Driven Jaynes–Cummings model: sixth level of a sector

A doublet (σz = ±1, σ₊ = σ₋† = |↑⟩⟨↓|) couples to an untruncated oscillator a. In units of a's quantum,
H = a†a + 0.1σz + 0.8(aσ₊ + a†σ₋) + (σ₊ + σ₋).
Enclose the sixth-lowest eigenvalue E among the states that H connects to |0,↓⟩ (no quanta).

Bounds are rounded outwards (lower ones down, upper ones up). Gaps come from the printed numbers.

aσ₊ annihilates |0,↓⟩, and σ₊ and a†σ₋ alternately generate |0,↓⟩, |0,↑⟩, |1,↓⟩, |1,↑⟩, |2,↓⟩, …. In this chain d(n) = ⟨n|H|n⟩ and β(n) = ⟨n−1|H|n⟩², counting sites from 0.
|j,↓⟩: d(2j) = j − 0.1, β(2j) = 0.64j.
|j,↑⟩: d(2j+1) = j + 0.1, β(2j+1) = 1.
Thus d = −0.1, 0.1, 0.9, 1.1, 1.9, 2.1, 2.9, 3.1, … and β = 0, 1, 0.64, 1, 1.28, 1, 1.92, 1, ….

For any weight q > 0, a link can lower the energy by at most qψ(n)² + (β/q)ψ(n−1)², by a completed square. So H ≥ diag R, with R(n) = d(n) − q(n) − β(n+1)/q(n+1) and q(0) = 0. For the tail, q(2j) = 0.4j and q(2j+1) = 1.25 give
R(2j) = j − 0.1 − 0.4j − 0.8 = 0.6j − 0.9,
R(2j+1) = j + 0.1 − 1.25 − 1.6 = j − 2.75.
Beyond site 14, R(n) ≥ R(16) = 3.9 ≥ x = 1.894, so there the pivots of H − x, eliminated inwards by p(n) = d(n) − x − β(n+1)/p(n+1), are at least q(n). From q(15) = 1.25, rounding down:
p(14): 5.006 − 1/1.25 → 4.206
p(13): 4.206 − 4.48/4.206 → 3.14
p(12): 4.006 − 1/3.14 → 3.687
p(11): 3.206 − 3.84/3.687 → 2.164
p(10): 3.006 − 1/2.164 → 2.543
p(9): 2.206 − 3.2/2.543 → 0.947
p(8): 2.006 − 1/0.947 → 0.95
p(7): 1.206 − 2.56/0.95 → −1.489
p(6): 1.006 + 1/1.489 → 1.677
p(5): 0.206 − 1.92/1.677 → −0.939
p(4): 0.006 + 1/0.939 → 1.07
p(3): −0.794 − 1.28/1.07 → −1.991
p(2): −0.994 + 1/1.991 → −0.492
p(1): −1.794 + 0.64/0.492 → −0.494
p(0): −1.994 + 1/0.494 → 0.03
With five negative pivots, Sylvester's law of inertia allows at most five levels below x, so E ≥ 1.894.

Cutting the chain after site 14 can only raise each level (Ritz). At x = 1.896, rounding up:
p(14): 5.004 → 5.004
p(13): 4.204 − 4.48/5.004 → 3.309
p(12): 4.004 − 1/3.309 → 3.702
p(11): 3.204 − 3.84/3.702 → 2.167
p(10): 3.004 − 1/2.167 → 2.543
p(9): 2.204 − 3.2/2.543 → 0.946
p(8): 2.004 − 1/0.946 → 0.947
p(7): 1.204 − 2.56/0.947 → −1.499
p(6): 1.004 + 1/1.499 → 1.672
p(5): 0.204 − 1.92/1.672 → −0.944
p(4): 0.004 + 1/0.944 → 1.064
p(3): −0.796 − 1.28/1.064 → −1.999
p(2): −0.996 + 1/1.999 → −0.495
p(1): −1.796 + 0.64/0.495 → −0.503
p(0): −1.996 + 1/0.503 → −0.007
Six are negative, so E < 1.896.

Likewise, with more digits and enough sites to converge, for levels 1 to 7:
level | uncoupled | lower | upper
1 | −0.1 | −1.2096 | −1.2095
2 | 0.1 | −0.3526 | −0.3525
3 | 0.9 | 0.4385 | 0.4386
4 | 1.1 | 0.9181 | 0.9182
5 | 1.9 | 1.4644 | 1.4645
6 | 2.1 | 1.8953 | 1.8954
7 | 2.9 | 2.4326 | 2.4327
Levels 5 and 6 stay at least 0.430 apart.

Levels 5 to 7 have the mean spacing D ≈ 0.484. Each row is a separate certificate, whose pivots keep more digits than the worked ones.
last site kept | lower (pivots) | upper (chain cut there) | gap/D | time
5 | 0.25 (tail) | 3.38 | 6.5 | 2 ms
7 | 1.25 (tail) | 2.56 | 2.7 | 2 ms
9 | 1.85 | 1.97 | 0.25 | 3 ms
11 | 1.887 | 1.902 | 0.031 | 4 ms
14 | 1.895292 | 1.895337 | 9.3e-5 | 6 ms
17 | 1.895325810 | 1.895325833 | 4.8e-8 | 4 ms
(tail): set by the least R further out.

The uncertified eigenvector's largest weights are 29.2% on |1,↓⟩, 11.1% on |0,↑⟩ and 9.3% on |2,↑⟩, with ⟨a†a⟩ ≈ 1.97 and ⟨σz⟩ ≈ −0.188.